15 pairs in 30 levels of a triaxial oscillator, with a repulsion that is offset near the Fermi level

A grain has 30 twofold levels at ε₁, …, ε₃₀ = 0, 0.7, 2.2, 6.7, 7.4, 8.2, 8.9, 9.7, 11.2, 14.1, 14.9, 15.6, 15.6, 16.4, 17.1, 17.8, 18.6, 20.1, 21.6, 22.3, 23.1, 23.1, 23.8, 24.5, 24.5, 25.3, 26, 26.8, 27.5, 29. With b_i† creating a pair in level i and n_i = b_i†b_i = 0 or 1, H = Σ 2ε_i n_i − Σ G_ij b_i†b_j, where G_ij = 0.2 if both i and j lie in 13…18, and −0.2 otherwise. Bound the lowest energy E of 30 electrons that are all paired (1.6×10⁸ states).

Bounds are rounded outwards (lower ones down, upper ones up). Gaps come from the printed numbers.

The best single filling of 15 levels gives E ≤ 297.4 + 1.8 = 299.2. Second-order perturbation theory lowers that by 0.2²/1.4 + 0.2²/2.8 + 0.2²/3 + 0.2²/4 + … (225 terms) ≈ 0.486, to 298.714, an uncertified estimate. ⟨H⟩ is linear in the positive matrix P_ij = ⟨b_i†b_j⟩ of trace 15, and a single pair's energies are ≥ 0.14, 1.57, 4.57, 13.53, …, so E ≥ 15·0.14 = 2.10. Yang's cap of 15·16/30 = 8 on P's eigenvalues gives E ≥ 8·0.14 + 7·1.57 ≥ 12.11.

Projected BCS gives E ≤ 298.918, a gain of 0.282 on the single filling, and gaps are shares of that. Minimizing ⟨H⟩ under more and more conditions that every state obeys (⪰ 0 marks a Gram matrix) gives lower bounds:
(1) P ⪰ 0, ⟨n_i⟩ ≤ 1 and Σ⟨n_i⟩ = 15 (465 moments, 0.3 s): E ≥ 292.515, gap 2271%. This optimum has |P(13,14)| = 1.00, above √((1 − ⟨n₁₃⟩)(1 − ⟨n₁₄⟩)) = √((1 − 1.00)(1 − 1.00)), which (2) forbids.
(2) Holes, ⟨b_i b_j†⟩ ⪰ 0 (465 moments, 0.3 s): E ≥ 298.663, gap 90%.
(3) Positive density matrices for all 435 sets of two levels (900 moments, 2 s): E ≥ 298.663, no gain to these digits.
(4) ⟨n_i n_j⟩ ⪰ 0 and Σ_j ⟨n_i n_j⟩ = 15⟨n_i⟩ (900 moments, 2 s): E ≥ 298.663, no gain to these digits. This optimum violates (5), with the eigenvalue −0.0039 at k = 15.
(5) The 60 matrices ⟨m b_i†b_j + (1 − m) b_j b_i†⟩ ⪰ 0, with m = n_k or 1 − n_k and i, j ≠ k (900 moments, 5 s): E ≥ 298.665, gap 90%.
At (5), dropping (2) gives 298.653, (3) gives 298.663 and (4) gives 298.665.

Some of the moments at some of these optima (uncertified), beside the trial states':
optimum | (1) | (2) | (4) | (5) | projected BCS
⟨n₁⟩ | 1.00 | 1.00 | 1.00 | 1.00 | 1.00
⟨n₁₂⟩ | 1.00 | 0.99 | 0.99 | 0.99 | 1.00
⟨n₁₃⟩ | 1.00 | 0.99 | 0.99 | 0.99 | 0.99
⟨n₁₄⟩ | 1.00 | 0.97 | 0.97 | 0.97 | 0.97
⟨n₁₅⟩ | 0.65 | 0.92 | 0.92 | 0.93 | 0.93
⟨n₁₆⟩ | 0.21 | 0.08 | 0.08 | 0.07 | 0.07
⟨n₁₇⟩ | 0.10 | 0.03 | 0.03 | 0.03 | 0.03
⟨n₁₈⟩ | 0.04 | 0.01 | 0.01 | 0.01 | 0.01
⟨n₁₉⟩ | 0.00 | 0.002 | 0.002 | 0.002 | 0.0006
⟨n₃₀⟩ | 0.00 | 0.0004 | 0.0004 | 0.0004 | 9×10⁻⁵
P(15,1) | −0.26 | −0.002 | −0.002 | −0.002 | −0.002
P(15,14) | 0.81 | 0.05 | 0.05 | 0.04 | 0.04
P(15,16) | 0.37 | 0.23 | 0.23 | 0.21 | 0.20
P(15,17) | 0.25 | 0.13 | 0.13 | 0.12 | 0.12
P(15,30) | 0.00 | −0.01 | −0.01 | −0.01 | −0.01
P's top eigenvalue | 4.19 | 1.16 | 1.16 | 1.15 | 1.13

In all, E is 298.665 to 298.918, with the lower bound from step (5), whose own certificate isn't printed. Other sectors are bounded by separate runs of step (5) and of the trial states. A single electron added to level 16 blocks it and brings ε = 17.8, for an energy of 316.630 to 316.751, while 15 pairs have 298.665 to 298.918 and 16 have 334.118 to 334.330. The first minus the mean of the other two, an odd–even difference, is 0.006 to 0.360, so an unpaired electron in this level costs energy.